7 repelling beads joined by 9 springs

Classical beads a to g move in a plane. Each of the springs ab, bc, bd, be, cd, ce, cg, de, ef has the energy r²/2, and each of the 21 pairs of beads adds 1/r, r being their distance. Springs can cross. Enclose the lowest energy E₀.

Bounds are rounded outwards (lower ones down, upper ones up), the best c down, and energies in other dimensions up. Unless stated otherwise, gaps come from the printed bounds, and shares of the gap are rounded so that they add up.

For any w > 0, 1/r ≥ m(w) − wr²/2 with m = (3/2)w^(1/3), and equality at w = 1/r³. Giving each pair a weight w leaves Σ m(w) plus a quadratic form in the positions, with the matrix Ω = L − L(w), where L is the springs' graph Laplacian and L(w) that of the weights. So Ω ⪰ 0 proves E₀ ≥ Σ m(w).

Equal weights. The degrees are 1, 4, 4, 3, 4, 1, 1, and det(λ − L) = λ(λ² − 6λ + 4)²(λ² − 6λ + 7). Its lowest nonzero root, 0.7639, must cover the eigenvalue 7w of L(w), so w = 0.1091 (rounded down) and E₀ ≥ 15.05.

Paths. There are 9, 9, 3 pairs at graph distances D = 1, 2, 3. Try w = c/D³. By Cauchy–Schwarz a pair's r² is at most D times the sum of r² along a shortest path, so it loads each spring there by c/D², shared equally among such paths. The loads, divided by c, are
ab cg ef: 1 + 3/4 + 2/9 = 1.9722
bc be ce: 1 + 2/4 + 1/9 = 1.6111
bd cd de: 1 + 1/4 = 1.25
Loads up to 1 keep Ω ⪰ 0, so c ≈ 0.5070. The unrounded c gives m ≈ 1.1961, 0.5981, 0.3987 and E₀ ≥ 17.34. Testing Ω directly allows c = 0.5901, for 18.24.

Free weights. E is convex in the Gram matrix of the beads, so its minimum in 6 dimensions is easy to find, and its unrounded distances give the best w, here rounded down.
pairs | D | r | w | m | r in 2D
ab cg ef | 1 | 1.288 | 0.468 | 1.1646 | 1.29–1.30
bc be ce | 1 | 1.189 | 0.595 | 1.2616 | 1.07–1.50
bd cd de | 1 | 1.044 | 0.877 | 1.4358 | 0.89–1.25
ac ae bf bg cf eg | 2 | 2.382 | 0.0739 | 0.6295 | 2.19–2.77
ad df dg | 2 | 2.209 | 0.0927 | 0.6789 | 2.01–2.54
af ag fg | 3 | 3.377 | 0.0259 | 0.4438 | 3.10–4.01
Ω has the diagonal 0.24, 1.317, 1.317, 0.091, 1.317, 0.24, 0.24, and exact elimination finds only the positive pivots 0.240, 0.136, 0.869, 0.005, 0.007, 0.0003. So E₀ ≥ 18.73. Weights of 14 digits (<0.01 s) give 18.73, and with the best of 150 descents in 2D,
18.73 ≤ E₀ ≤ 19.05.

Relative to the upper bound, the gap is 21% with equal weights, 9.0% with paths, 4.3% with the best c and 1.7% with free weights. The relaxed optimum spans 3 dimensions (numerically), with Σx² = 6.41, 6.41, 0.808 along its principal axes. The trial has Σx² = 9.17, 4.82. Of the gap, from unrounded values, 1.8% is the quadratic form Ω, and the tangents lose 98.2%, led by the rows of bd (38.0%), bc (32.2%) and ac (13.3%). The best energies found in 1D (22.13) and in 3D (18.74) obey the same bound.